Spectral gap of a quantum graph with eight vertices and 15 wires

The wires are AC, AD, BG, CH, DF, DH, EG, EH, FG of length 1; AB, AH, BC, DE, EF, FH of length 3. The Hamiltonian is −d²/dx², with ψ continuous and outgoing slopes that add up to zero at each vertex, so λ₁ = 0. Bound the gap λ₂. Then enclose the next levels.

Bounds are rounded outwards (lower ones down, upper ones up). Percentages and ratios come from the printed bounds.

No single cut disconnects the graph, so rearrangement compares it with a ring of the same length 27: λ₂ ≥ 4π²/729 ≥ 0.0541.

From above, take ψ linear on each wire, with A = 7, B = 11, C = 8, D = −3, E = −8, F = −8, G = −2, H = −2.

wire | ℓ | ∫ψ′² | ∫ψ | ∫ψ²
AB | 3 | 16/3 | 27 | 247
AC | 1 | 1 | 15/2 | 169/3
AD | 1 | 100 | 2 | 37/3
AH | 3 | 27 | 15/2 | 39
BC | 3 | 3 | 57/2 | 273
BG | 1 | 169 | 9/2 | 103/3
CH | 1 | 100 | 3 | 52/3
DE | 3 | 25/3 | −33/2 | 97
DF | 1 | 25 | −11/2 | 97/3
DH | 1 | 1 | −5/2 | 19/3
EF | 3 | 0 | −24 | 192
EG | 1 | 36 | −5 | 28
EH | 1 | 36 | −5 | 28
FG | 1 | 36 | −5 | 28
FH | 3 | 12 | −15 | 84
all | 27 | 1679/3 | 3/2 | 1175

With its mean removed, λ₂ ≤ (1679/3)/(1175 − (3/2)²/27) = 292/613 ≤ 0.4764.

On all such functions, ∫ψ′² − 0.45∫ψ² has the diagonal (1.467, 0.6167, 1.583, 2.433, 1.467, 1.467, 2.55, 2.317) and the off-diagonals −1.075 for ℓ = 1 and −0.5583 for ℓ = 3. Of its pivots 1.47, 0.404, −1.52, 3.29, 1.37, 0.715, 1.50, 2.22, one is negative, so these functions' gap exceeds 0.45. The rest of a general ψ vanishes at the vertices, adds its energy without a cross term, and costs at least π²/9. By Cauchy–Schwarz, 1/λ₂ ≤ 1/0.45 + 9/π², so λ₂ ≥ 0.3190. Dividing the wires into equal elements, the same two arguments give:

length | nodes | lower | upper | width/upper | time
1 | 20 | 0.359 | 0.374 | 4.0% | 2 ms
1/2 | 47 | 0.3615 | 0.3649 | 0.93% | 4 ms
1/4 | 101 | 0.36195 | 0.36279 | 0.23% | 9 ms
1/8 | 209 | 0.36206 | 0.36228 | 0.061% | 30 ms

On a wire of length ℓ, a solution of energy k² is fixed by its end values, which allows an exact count. The number of levels below k² is Σ⌊kℓ/π⌋ plus the number of negative Gaussian pivots of the vertex matrix with diagonal Σ cot kℓ and off-diagonals −1/sin kℓ.

Here every kℓ is below π, so only the pivots count.

k | pivots, A to H | count
0.60174 | 2.43, 0.545, −4.39, 4.97, 2.22, 0.932, 1.22, 0.0081 | 1
0.60175 | 2.43, 0.544, −4.39, 4.97, 2.22, 0.932, 1.22, −0.00054 | 2

The count alone gives 0.362091 ≤ λ₂ ≤ 0.362104, and its lower bound is 6.7 times the first one.

The same count encloses the next levels, here beside Friedlander's lower bound (nπ/54)² and the levels ((n − 1)π/27)² of an interval, which are no bound in general.

n | Friedlander | interval | lower | upper
3 | 0.0304 | 0.0542 | 0.5233 | 0.5234
4 | 0.0541 | 0.122 | 0.7499 | 0.7501
5 | 0.0846 | 0.217 | 0.8321 | 0.8322
6 | 0.121 | 0.338 | 0.9970 | 0.9972
7 | 0.165 | 0.487 | 1.239 | 1.240
8 | 0.216 | 0.663 | 1.472 | 1.474
9 | 0.274 | 0.866 | 1.867 | 1.869
10 | 0.338 | 1.10 | 2.095 | 2.097
11 | 0.409 | 1.35 | 2.680 | 2.681
12 | 0.487 | 1.64 | 3.059 | 3.061